Positive kernels for the spin-1 chain with XX couplings (1/2)^(r − 1)

Each site n ∈ ℤ has a spin Sₙ of length 1 (ħ = 1), and

H = Σₙ Σᵣ J(r) (SˣₙSˣₙ₊ᵣ + SʸₙSʸₙ₊ᵣ),

with J(r) = (1/2)^(r − 1) for every r ≥ 1. Bound the ground-state energy per site, e, with no cut-off on the range.

Bounds are rounded outwards (lower ones down, upper ones up), and each term of a lower bound is rounded down. Gaps and percentages come from the printed numbers.

For a block of ℓ adjacent spins with total spin T, let Q(ℓ) = (Tˣ)² + (Tʸ)² ≥ 0. Summed over positions, it holds each pair at distance r < ℓ with weight 2(ℓ − r), and each [(Sˣₙ)² + (Sʸₙ)²] with weight ℓ. Since J = 1, 1/2, 1/4, 1/8, 1/16, 1/32, … is convex, the numbers a(ℓ) = [J(ℓ − 1) − 2J(ℓ) + J(ℓ + 1)]/2 are positive: a(4) = 1/32, a(5) = 1/64, a(6) = 1/128, a(7) = 1/256, …. Per site, the sum of a(ℓ)Q(ℓ) over ℓ ≥ 4 is ½G(0) [(Sˣₙ)² + (Sʸₙ)²] + Σᵣ G(r) [SˣₙSˣₙ₊ᵣ + SʸₙSʸₙ₊ᵣ], where G equals J for r ≥ 3 and continues inwards along a straight line, G(2) = 3/8, G(1) = 1/2 and G(0) = 5/8. G is called a positive kernel because this operator is nonnegative.

Taking that operator out of H leaves J − G = 1/2 at r = 1 and 1/8 at r = 2, and the self-energy −(5/16) [(Sˣₙ)² + (Sʸₙ)²]. This is the sum of the translates of

K = (1/4) (Sˣ₁Sˣ₂ + Sʸ₁Sʸ₂ + Sˣ₂Sˣ₃ + Sʸ₂Sʸ₃) + (1/8) (Sˣ₁Sˣ₃ + Sʸ₁Sʸ₃) − (5/48) [(Sˣ₁)² + (Sʸ₁)² + (Sˣ₂)² + (Sʸ₂)² + (Sˣ₃)² + (Sʸ₃)²],

and so at least K's lowest level per site. The sectors of K begin at −(17 + 3√105)/48 ≈ −0.994601 for total Sᶻ = 0 (7 states), −0.926 for ±1 (6), −0.713 for ±2 (3) and −0.3125 for ±3 (1). So e ≥ −0.9947.

A matrix-product state of bond dimension 24, with blocks of over 49 spins bounded piecewise by Cauchy–Schwarz, gives e ≤ −0.823. It has ⟨Q(4)⟩ = 1.19, ⟨Q(5)⟩ = 1.69, ⟨Q(6)⟩ = 1.49, ⟨Q(7)⟩ = 1.88 and ⟨Q(12)⟩ = 2.29. Its Σ a(ℓ)⟨Q(ℓ)⟩ over 4 ≤ ℓ ≤ 49 is 0.0902, which is 53% of the gap from −0.823 down to −0.9947.

Using only blocks with ℓ ≥ 6 gives G(0), …, G(4) ≈ 0.2188, 0.1875, 0.15625, 0.1250, 0.0938, so J − G ≈ 0.8125, 0.3438, 0.1250, 0.0312. Sharing each remaining term unevenly among its copies on five spins gives

K = 0.19 (Sˣ₁Sˣ₂ + Sʸ₁Sʸ₂) + 0.21625 (Sˣ₂Sˣ₃ + Sʸ₂Sʸ₃) + 0.21625 (Sˣ₃Sˣ₄ + Sʸ₃Sʸ₄) + 0.19 (Sˣ₄Sˣ₅ + Sʸ₄Sʸ₅) + 0.14 (Sˣ₁Sˣ₃ + Sʸ₁Sʸ₃) + 0.0638 (Sˣ₂Sˣ₄ + Sʸ₂Sʸ₄) + 0.14 (Sˣ₃Sˣ₅ + Sʸ₃Sʸ₅) + 0.0625 (Sˣ₁Sˣ₄ + Sʸ₁Sʸ₄) + 0.0625 (Sˣ₂Sˣ₅ + Sʸ₂Sʸ₅) + 0.0312 (Sˣ₁Sˣ₅ + Sʸ₁Sʸ₅) + 0.03 [(Sˣ₁)² + (Sʸ₁)²] − 0.12 [(Sˣ₂)² + (Sʸ₂)²] + 0.0706 [(Sˣ₃)² + (Sʸ₃)²] − 0.12 [(Sˣ₄)² + (Sʸ₄)²] + 0.03 [(Sˣ₅)² + (Sʸ₅)²].

The lowest sectors of K begin at −0.86405 for total Sᶻ = 0, −0.863 for ±1, −0.816 for ±2 and −0.702 for ±3. So e ≥ −0.8641 − 0.0003 (rounding of the couplings) = −0.8644.

Below, couplings that fit in a cluster are bounded by minimizing over density matrices with equal left and right marginals. The longer ones are each set to their least value, about −1.414 J(r), or absorbed in a kernel that equals J at those distances. It is the straight line, or an optimized one that may hold any squares of weighted sums of 25 adjacent spins. A gap is the distance to −0.823 as a fraction of |e| ≈ 0.823.

spins | ΣJ beyond the cluster | bond by bond | gap | straight line | gap | optimized | gap | its time
3 | 0.50 | −1.708 | 108% | −0.954 | 16% | −0.908 | 10% | 0.1 s
4 | 0.25 | −1.337 | 62% | −0.922 | 12% | −0.893 | 8.5% | 0.2 s
5 | 0.13 | −1.041 | 26% | −0.862 | 4.7% | −0.850 | 3.3% | 0.6 s

Altogether −0.850 ≤ e ≤ −0.823. The lower bound comes from the table's optimized entry for five spins, by a separate certificate that is not printed. On five spins the optimized kernel leaves a gap of 0.027, 8.1 times smaller than the 0.218 from bounding far bonds one by one. The kernels there, and the uncertified means of SˣₙSˣₙ₊ᵣ + SʸₙSʸₙ₊ᵣ, are:

r | J | straight-line G | optimized G | mean with the optimized G | in the trial state
0 | – | 0.219 | 0.152 | – | –
1 | 1.0 | 0.188 | 0.128 | −1.110 | −1.071
2 | 0.50 | 0.156 | 0.103 | 0.810 | 0.684
3 | 0.25 | 0.125 | 0.089 | −0.776 | −0.528
4 | 0.13 | 0.094 | 0.079 | 0.810 | 0.422